Making a bootstrap see the offset charge of a loop of three Josephson junctions

Superconducting islands 1 and 2 and the ground, 0, are joined by the junctions 1–0 (area 0.5), 1–2 (two pairs at a time, flux phase π) and 2–0. A junction of the default area, 1, has capacitance C and Josephson energy 0.5, in units of e²/2C. A further capacitance C joins 1–2. H = 4(n − g)ᵀc⁻¹(n − g) + V, where c is the capacitance matrix in units of C, nⱼ = −i ∂/∂φⱼ counts Cooper pairs, with no cut-off, the offset charges are g = (0.5, 0), and
  V = −0.25 cos φ₁ − 0.5 cos φ₂ + 0.5 cos(2φ₁ − 2φ₂).
Bound the ground energy E₀.

Bounds, including those on the charging energy, ε and the shift, are rounded outwards (lower ones down, upper ones up). Gaps and percentages come from the printed numbers.

Here c = [2.5, −2; −2, 3], so the charging energy at g = 0 is (24n₁² + 32n₁n₂ + 20n₂²)/7. With the offsets it is (24n₁² + 32n₁n₂ + 20n₂² − 24n₁ − 16n₂ + 6)/7. With uⱼ = exp(iφⱼ), n − g has the same commutators as n, so squares alone can't prove more than the ground energy at g = 0. But charges are integers, which makes each of these products P nonnegative:
  n₁(n₁ − 1), n₂(n₂ − 1), (n₁ + n₂)(n₁ + n₂ − 1), (n₁ − n₂)(n₁ − n₂ − 1)

Subtracting
  0.9n₁(n₁ − 1) + 2(n₁ + n₂)(n₁ + n₂ − 1)
leaves the charging energy (37n₁² + 40n₁n₂ + 60n₂² − 37n₁ − 20n₂ + 60)/70, which is at least 0.725 for all real n. Its offset can only raise the energy, so E₀ ≥ 0.725 + min ε, where ε is the local energy of any exp F under (37n₁² + 40n₁n₂ + 60n₂²)/70 + V. Take
  F = 0.28 cos φ₁ + 0.33 cos φ₂ − 0.13 cos(2φ₁ − 2φ₂)
  ∂₁F = −0.28 sin φ₁ + 0.26 sin(2φ₁ − 2φ₂)
  ∂₂F = −0.33 sin φ₂ − 0.26 sin(2φ₁ − 2φ₂)
  ε = (−33220 − 35700 cos φ₁ − 76000 cos φ₂ + 7252 cos 2φ₁ + 9240 cos(φ₁ + φ₂) − 9240 cos(φ₁ − φ₂) + 16335 cos 2φ₂ + 17160 cos(2φ₁ − φ₂) + 6188 cos(φ₁ − 2φ₂) + 26800 cos(2φ₁ − 2φ₂) − 6188 cos(3φ₁ − 2φ₂) − 17160 cos(2φ₁ − 3φ₂) + 9633 cos(4φ₁ − 4φ₂))/350000
A sum of squares proves ε ≥ −0.41, so E₀ ≥ 0.315. On the charge states (0, 0), (0, 1), (1, −1), (1, 0), (1, 1),
  H = [6/7, −0.25, 0, −0.125, 0; −0.25, 10/7, 0, 0, −0.125; 0, 0, 10/7, −0.25, 0; −0.125, 0, −0.25, 6/7, −0.25; 0, −0.125, 0, −0.25, 6],
and the vector (0.96, 0.31, 0.32, 1, 0.05) gives E₀ ≤ 0.645.

Level L imposes ⟨O†O⟩ ≥ 0 on products of up to L of V's exponentials, or up to L − 1 and one charge, and ⟨O†PO⟩ ≥ 0 on products of up to L − 1. The duals are checked exactly. The gap is the distance to the best upper bound, relative to the shift E₀(g) − E₀(0) ≈ 0.686.

L | free moments | lower bound without P | with P | gap | seconds
1 | 23 | −0.19 | 0.30 | 0.46 | 0.03
2 | 138 | −0.0713 | 0.5979 | 0.026 | 0.7

A trial state with all |nⱼ| ≤ 15 gives E₀ ≤ 0.616. At g = 0, level 2 with P and a similar trial state put E₀(0) in [−0.07121, −0.07066], so the shift lies in [0.6685, 0.6873].

kept at level 2 (selected cases) | lower bound | part of the full gain
no P | −0.0713 | 0%
only ⟨P⟩ ≥ 0 | 0.5093 | 86.8%
only single islands' P | 0.2643 | 50.1%
only P = n₁(n₁ − 1) | 0.2643 | 50.1%
only P = n₂(n₂ − 1) | −0.0713 | 0%
only P = (n₁ + n₂)(n₁ + n₂ − 1) | 0.3941 | 69.5%
everything | 0.5979 | 100%

The last optimum without P has ⟨n⟩ = g, and its least ⟨P⟩ is ⟨n₁(n₁ − 1)⟩ = −0.24, which no integer charge allows.

As the first offset varies:

g₁ | E₀, from level 2 and a trial state
0 | [−0.07121, −0.07066]
0.1 | [−0.03872, −0.03793]
0.2 | [0.0585, 0.0597]
0.3 | [0.2181, 0.2199]
0.4 | [0.4308, 0.4337]